Spin conditions in density-matrix bounds: NbF, (10e, 9o)

The bond length is set to 1.82 Å. H is the Coulomb Hamiltonian of 10 electrons in the 9 natural orbitals of a CASSCF/def2-TZVP (core potential on Nb) solution, averaged equally over ³A₂ and ⁵B₁, with 6 inner orbitals (4 a₁, 1 b₁, 1 b₂) kept full. This finite model is defined by its integrals in double precision, and its lower bounds say nothing about the continuum.

Orbitals (C2v labels; main atomic weights; outer means beyond the valence shells):
1 (b₂): F 2pπ
2 (a₁): σ on F; F 2p 85%, Nb 4d 11%
3 (b₁): F 2pπ
4 (a₁): σ on Nb; Nb 5s 77%, Nb 4d 17%
5 (a₂): Nb 4dδ
6 (a₁): Nb 4d
7 (b₂): Nb 4dπ
8 (b₁): partly outer F pπ
9 (a₁): partly outer σ

The determinant Φ with occupations |222211000⟩ and unpaired spins up lies at −155.8103 hartree. E is H's lowest triplet eigenvalue, in millihartree (mEh) from there, and −E will be called the correlation energy. How much does each way of imposing the spin tighten the lower bound, and can the bounds order the triplet and the quintet of this H?

Energy bounds are rounded outwards (lower ones down, upper ones up). The gaps and percentages that follow come from the printed numbers.

⟨H⟩ is linear in the one- and two-electron density matrices (the moments), so its minimum under conditions that every state obeys is a lower bound, here certified in interval arithmetic. The minimizing moments are called the optimum. With annihilators a, occupations n = a†a and their total N, ⟨B†B⟩ ≥ 0 for any linear combination B of monomials aa (D), a†a† (Q) or a†a (G). For aaa (T1) or a†aa (T2), the three-electron terms cancel in ⟨B†B + BB†⟩ ≥ 0. T2′ is ⟨B†B + CC†⟩ ≥ 0, where C is of type a†aa and B adds single annihilators to it.

Full CI (1,904 ³A₂ functions) gives a state Ψ with the leading weights |222211000⟩ 0.867, |222011200⟩ 0.068, |222110200⟩ 0.037, |211211011⟩ 0.0073, |220211020⟩ 0.0043, |202211002⟩ 0.0041 and occupations 1.994, 1.980, 1.979, 1.819, 1.000, 0.965, 0.221, 0.021, 0.021. Ψ proves E ≤ −74.074 and is numerically exact, so a lower bound's gap to that is its own slack. The lowest singlet (¹A₁, led by |222202000⟩ 0.555, |222220000⟩ 0.329) is at most −47.0, the lowest quintet (⁵B₁, led by |222111100⟩ 0.979, |211111111⟩ 0.0085) is at most −115.920 and the lowest septet (⁷B₁, led by |221111110⟩ 0.928, |212111101⟩ 0.059) is at most 775.5.

With only ⟨X(N − 10)⟩ = 0, for X = 1 or a†a, every spin is admitted, so the quintet caps the bound at −115.920. ⟨X(S_z − 1)⟩ = 0 admits every S ≥ 1, so the quintet caps that bound at −115.920. ⟨S²⟩ = 2 on spin-averaged moments admits mixtures, such as 2/3 singlet and 1/3 quintet (2/3×0 + 1/3×6 = 2). Those trial states give 2/3×(−47.0) + 1/3×(−115.920) ≈ −70.0, which is above E, so this mixture does no harm. One can also fix ⟨S²⟩ together with any S_z of the triplet. In the top component, S_z = 1, which is Ψ's and has 6 ↑ and 4 ↓ electrons, ⟨S₋S₊⟩ = 2 − 1×2 = 0, so ⟨XS₊⟩ = 0 as well.

Lower bounds on E, with gaps over the correlation energy (– was not run):
imposed | moments | DQG | DQG+T1 | DQG+T1+T2′ | seconds | ⟨S²⟩ at DQG
no spin | 498 | −120.3 (62%) | −117.9 (59%) | −116.2 (57%) | 0.3/0.5/4.2 | 5.99
S², averaged | 498 | −85.55 (15%) | −78.83 (6.4%) | −74.698 (0.84%) | 0.2/0.5/4.0 | 2.00
S_z = 1 alone | 1,279 | −119.7 (62%) | −117.5 (59%) | – | 1.5/2.7 | 6.01
S², S_z = 0 | 1,279 | −84.58 (14%) | −77.86 (5.1%) | – | 1.4/3.1 | 2.00
S², S_z = 1, S₊ | 1,279 | −78.40 (5.8%) | −76.24 (2.9%) | −74.314 (0.32%) | 1.5/3.1/24 | 2.00

The top component closes 62% of the averaged DQG gap. In a true triplet, the projection theorem gives that component's n↑, n↓ = n/2 ± 1/2 ⟨s·S⟩ for an orbital with occupation n and spin s. At the DQG optima (uncertified):
orbital | n↑, n↓ in Ψ | top component | averaged n | averaged ⟨s·S⟩ | implied n↑, n↓
1 | 0.997, 0.997 | 0.995, 0.996 | 1.991 | −0.012 | 0.990, 1.002
2 | 0.990, 0.990 | 0.989, 0.989 | 1.976 | −0.032 | 0.972, 1.004
3 | 0.990, 0.990 | 0.988, 0.988 | 1.973 | −0.032 | 0.971, 1.003
4 | 0.930, 0.889 | 0.925, 0.867 | 1.625 | 0.181 | 0.903, 0.722
5 | 1.000, 0.000 | 0.992, 0.004 | 1.002 | 1.023 | 1.013, −0.011
6 | 0.962, 0.004 | 0.949, 0.019 | 0.961 | 0.785 | 0.873, 0.088
7 | 0.111, 0.110 | 0.139, 0.115 | 0.425 | 0.114 | 0.270, 0.156
8 | 0.010, 0.010 | 0.012, 0.011 | 0.024 | −0.020 | 0.002, 0.022
9 | 0.010, 0.010 | 0.011, 0.011 | 0.023 | −0.006 | 0.009, 0.015
No triplet has n₁↓ = 1.002, n₂↓ = 1.004, n₃↓ = 1.003, n₅↑ = 1.013 or n₅↓ = −0.011.

With S_z = 1 alone, the DQG optimum breaks ⟨XS₊⟩ = 0 for X = a†₅↓a₅↑.
term of XS₊ | Ψ | that optimum
a†₁↑a†₅↓a₅↑a₁↓ | 0.000 | 0.000
a†₂↑a†₅↓a₅↑a₂↓ | 0.000 | 0.001
a†₃↑a†₅↓a₅↑a₃↓ | 0.000 | 0.000
a†₄↑a†₅↓a₅↑a₄↓ | 0.000 | 0.249
n₅↓ − n₅↑n₅↓ | 0.000 | 0.251
a†₅↓a†₆↑a₆↓a₅↑ | 0.000 | 0.250
a†₅↓a†₇↑a₇↓a₅↑ | 0.000 | 0.249
a†₅↓a†₈↑a₈↓a₅↑ | 0.000 | 0.002
a†₅↓a†₉↑a₉↓a₅↑ | 0.000 | 0.001
sum | 0.000 | 1.003

Even in the top component, the DQG optimum violates T1, for example on orbitals 3 [F 2pπ], 4 [σ on Nb] and 8 [partly outer F pπ]. Take B₁ = a₈↑a₄↓a₃↓ and B₂ = a₈↓a₄↓a₃↑ (braces are anticommutators).
rounded mean of | Ψ | DQG
{B₁†, B₁} = n₃↓n₄↓n₈↑ + (1−n₃↓)(1−n₄↓)(1−n₈↑) = 1 − n₃↓ − n₄↓ − n₈↑ + n₃↓n₄↓ + n₃↓n₈↑ + n₄↓n₈↑ | 0.0052 | 0.0057
{B₂†, B₂} = n₃↑n₄↓n₈↓ + (1−n₃↑)(1−n₄↓)(1−n₈↓) | 0.0052 | −0.0003
{B₁†, B₂} = [n₄↓ + (1−n₄↓)]a†₃↓a†₈↑a₈↓a₃↑ = a†₃↓a†₈↑a₈↓a₃↑ | −0.0049 | −0.0049
The last column's −0.0003 for B₂ is already impossible, and the cross term makes it worse. For B = B₁ + B₂, ⟨B†B + BB†⟩ = 0.0057 − 0.0003 − 2×0.0049 = −0.0044, against 0.0006 in Ψ. Alone, this 2×2 block gives E ≥ −78.30, closing 2.3% of the gap.

There too, the DQG optimum violates T2, for example on orbitals 2 [σ on F], 3 [F 2pπ], 4 [σ on Nb], 8 [partly outer F pπ] and 9 [partly outer σ]. Take B₁ = a†₂↓a₄↓a₃↓ and B₂ = a†₉↓a₈↓a₄↓.
rounded mean of | Ψ | DQG
{B₁†, B₁} = (1−n₂↓)n₃↓n₄↓ + n₂↓(1−n₃↓)(1−n₄↓) = n₂↓ − n₂↓n₃↓ − n₂↓n₄↓ + n₃↓n₄↓ | 0.0086 | 0.0110
{B₂†, B₂} = n₄↓n₈↓(1−n₉↓) + (1−n₄↓)(1−n₈↓)n₉↓ | 0.0086 | 0.0007
{B₁†, B₂} = −[n₄↓ + (1−n₄↓)]a†₃↓a†₉↓a₈↓a₂↓ = −a†₃↓a†₉↓a₈↓a₂↓ | 0.0079 | 0.0084
In the last column the cross term's size exceeds the Cauchy–Schwarz limit √(0.0110×0.0007) = 0.0028. For B = B₁ − B₂, ⟨B†B + BB†⟩ = 0.0110 + 0.0007 − 2×0.0084 = −0.0051, against 0.0014 in Ψ. Alone, this 2×2 block gives E ≥ −78.33, closing 1.6% of the gap.

With averaged moments, the DQG optimum violates T1, for example on orbitals 4 [σ on Nb], 5 [Nb 4dδ] and 7 [Nb 4dπ]. Take B₁ = a₇↓a₅↑a₄↑ and B₂ = a₇↑a₅↓a₄↑.
rounded mean of | averaged Ψ | DQG
{B₁†, B₁} = n₄↑n₅↑n₇↓ + (1−n₄↑)(1−n₅↑)(1−n₇↓) = 1 − n₄↑ − n₅↑ − n₇↓ + n₄↑n₅↑ + n₄↑n₇↓ + n₅↑n₇↓ | 0.015 | 0.035
{B₂†, B₂} = n₄↑n₅↓n₇↑ + (1−n₄↑)(1−n₅↓)(1−n₇↑) | 0.008 | −0.008
{B₁†, B₂} = [n₄↑ + (1−n₄↑)]a†₅↑a†₇↓a₇↑a₅↓ = a†₅↑a†₇↓a₇↑a₅↓ | 0.000 | 0.061
The last column's −0.008 for B₂ is already impossible, and the cross term makes it worse. For B = B₁ − B₂, ⟨B†B + BB†⟩ = 0.035 − 0.008 − 2×0.061 = −0.095, against 0.023 in the averaged Ψ.

The quintet is bounded with averaged moments and ⟨S²⟩ = 6. With the top component's bounds and the two trial energies, that encloses its height above the triplet.
conditions | quintet ≥ | at least | at most
DQG | −120.28 | −120.28 − (−74.074) = −46.206 | −115.920 − (−78.40) = −37.520
DQG+T1 | −117.282 | −117.282 − (−74.074) = −43.208 | −115.920 − (−76.24) = −39.680
DQG+T1+T2′ | −116.119 | −116.119 − (−74.074) = −42.045 | −115.920 − (−74.314) = −41.606
DQG proves that the quintet is the lower of the two in these orbitals, and the last rung pins the splitting to a width of 0.439, or 1.0% of the trial energies' difference.